Barta bounds for the 3dδ level of BeLi⁶⁺ at R = 1.5

An electron in ℝ³ has H = −½Δ − 4/r_A − 3/r_B in atomic units, with A and B fixed 1.5 apart. With ξ = (r_A+r_B)/1.5 and η = (r_B−r_A)/1.5, 3dδ is ρ²e^(2iφ)f(ξ)g(η), in cylindrical ρ and φ, where f has no node and g has no node. We enclose its energy E without any integral.

Bounds are rounded outwards (lower ones down, upper ones up). Gaps come from the printed bounds.

The atomic ψ = ρ²e^(2iφ)exp(−(4/3)r_A) has Hψ/ψ = −8/9 − 3/r_B, which has no floor. With both cusps, ρ²e^(2iφ)exp(−(4/3)r_A − r_B) has Hψ/ψ = −25/18 − (4/3)cos θ, where AB subtends θ at the electron, so −49/18 ≤ E ≤ −1/18.

For E = −(8/9)p², 2r_Ar_B(H−E) acts on fg as the sum of
X = −(ξ²−1)∂² − 6ξ∂ + p²(ξ²−1) − 10.5ξ and Y = −(1−η²)∂² + 6η∂ + p²(1−η²) − 1.5η.
X's lowest eigenvalue α and Y's lowest β grow with p and cancel at 3dδ, so α + β ≥ 0 at some p proves E ≥ −(8/9)p². By Barta's inequality they lie within the ranges of Xf/f and Yg/g for positive trial functions.

From below, take p = 1.6, t = (ξ−1)/(ξ+1) in [0,1), and f = (ξ+1)^(0.29) e^(−1.6ξ)h(t). Then Xf/f has the term (3.2×3.29 − 10.5)ξ ≥ 0.028, and the rest is −1.798 − 0.6641t − [t(1−t)²h″ + (3 − 7.82t − 1.58t²)h′]/h. Put h = exp(∫v dt) with v = 0.07. That makes the rest
−2.008 − 0.1216t + 0.1204t² − 0.0049t³,
whose turning and end values are −2.0080 at t = 0, −2.0394 at 0.52 and −2.0141 at 1. Adding the ξ term's 0.028, α ≥ −2.012.
Put g = exp(∫v dη) with v = 0.28 + 0.38η. Then Yg/g = 2.56 − 1.5η − 2.56η² − (1−η²)(0.4584 + 0.2128η + 0.1444η²) + 6η(0.28 + 0.38η)
= 2.1016 − 0.0328η + 0.034η² + 0.2128η³ + 0.1444η⁴,
whose turning and end values are 2.1000 at η = −1, 2.0983 at −0.91, 2.1103 at −0.37, 2.0982 at 0.17 and 2.4600 at 1. So β ≥ 2.098, α + β ≥ 0.086, and E ≥ −(8/9)(1.6)² ≥ −2.276. Here and below, coefficients are shown rounded, but each step and value uses the exact ones.

From above, take p = 1.585, and f = (ξ+1)^(0.31) e^(−1.585ξ)h(t). Then Xf/f has the term (3.17×3.31 − 10.5)ξ ≤ −0.0073, and the rest is −1.9127 − 0.7161t − [t(1−t)²h″ + (3 − 7.72t − 1.62t²)h′]/h. Put h = exp(∫v dt) with v = 0.08. That makes the rest
−2.1527 − 0.1049t + 0.1424t² − 0.0064t³,
whose turning and end values are −2.1527 at t = 0, −2.1724 at 0.38 and −2.1216 at 1. Adding the ξ term's −0.0073, α ≤ −2.128.
Put g = exp(∫v dη) with v = 0.27 + 0.33η. Then Yg/g = 2.5122 − 1.5η − 2.5122η² − (1−η²)(0.4029 + 0.1782η + 0.1089η²) + 6η(0.27 + 0.33η)
= 2.1093 − 0.0582η − 0.2382η² + 0.1782η³ + 0.1089η⁴,
whose turning and end values are 1.8600 at η = −1, 2.1126 at −0.11, 2.0389 at 0.68 and 2.1000 at 1. So β ≤ 2.113, α + β ≤ −0.015, and E ≤ −(8/9)(1.585)² ≤ −2.233.

At p = 1.6, α's floor −2.012 becomes −2.44 without the coefficient 0.07. At p = 1.6, β's floor 2.098 becomes 0.78 without the coefficient 0.28 and −0.18 without the coefficient 0.38. Without (ξ+1)^(0.29), Xf/f would fall like −0.9ξ and give no bound.

Tuning p and the polynomials in the two exponents, of the listed degrees in t and η, gives these bounds on E. It starts from a fit to the finite-difference results below. The slack is how far the floors lie under α and β at the true p.
degrees | lower | upper | gap/(−E) | slack under α, β | time
0, 0 | −3.18 | −2.08 | 49% | 0.4, 4 | 2 ms
0, 1 | −2.73 | −2.14 | 26% | 0.4, 2 | 20 ms
1, 2 | −2.255 | −2.241 | 0.62% | 0.002, 0.02 | 50 ms
1, 3 | −2.2519 | −2.2448 | 0.32% | 0.002, 0.003 | 50 ms
2, 4 | −2.25117 | −2.25092 | 0.011% | 0.0001, 0.0007 | 60 ms
3, 6 | −2.2510342 | −2.2510287 | 0.00024% | <10⁻⁶, 1×10⁻⁵ | 70 ms

Finite differences, uncertified, give E ≈ −2.25103 and α = −β ≈ −2.095. At degree 2, the best Yg/g touches its floor at −0.99 (weight 0.11) and 0.24 (weight 0.89), the weights being the Lagrange multipliers of the search for the highest floor. As a distribution these have ⟨η⟩ = 0.10 and ⟨η²⟩ = 0.16, against the true 0.08 and 0.16.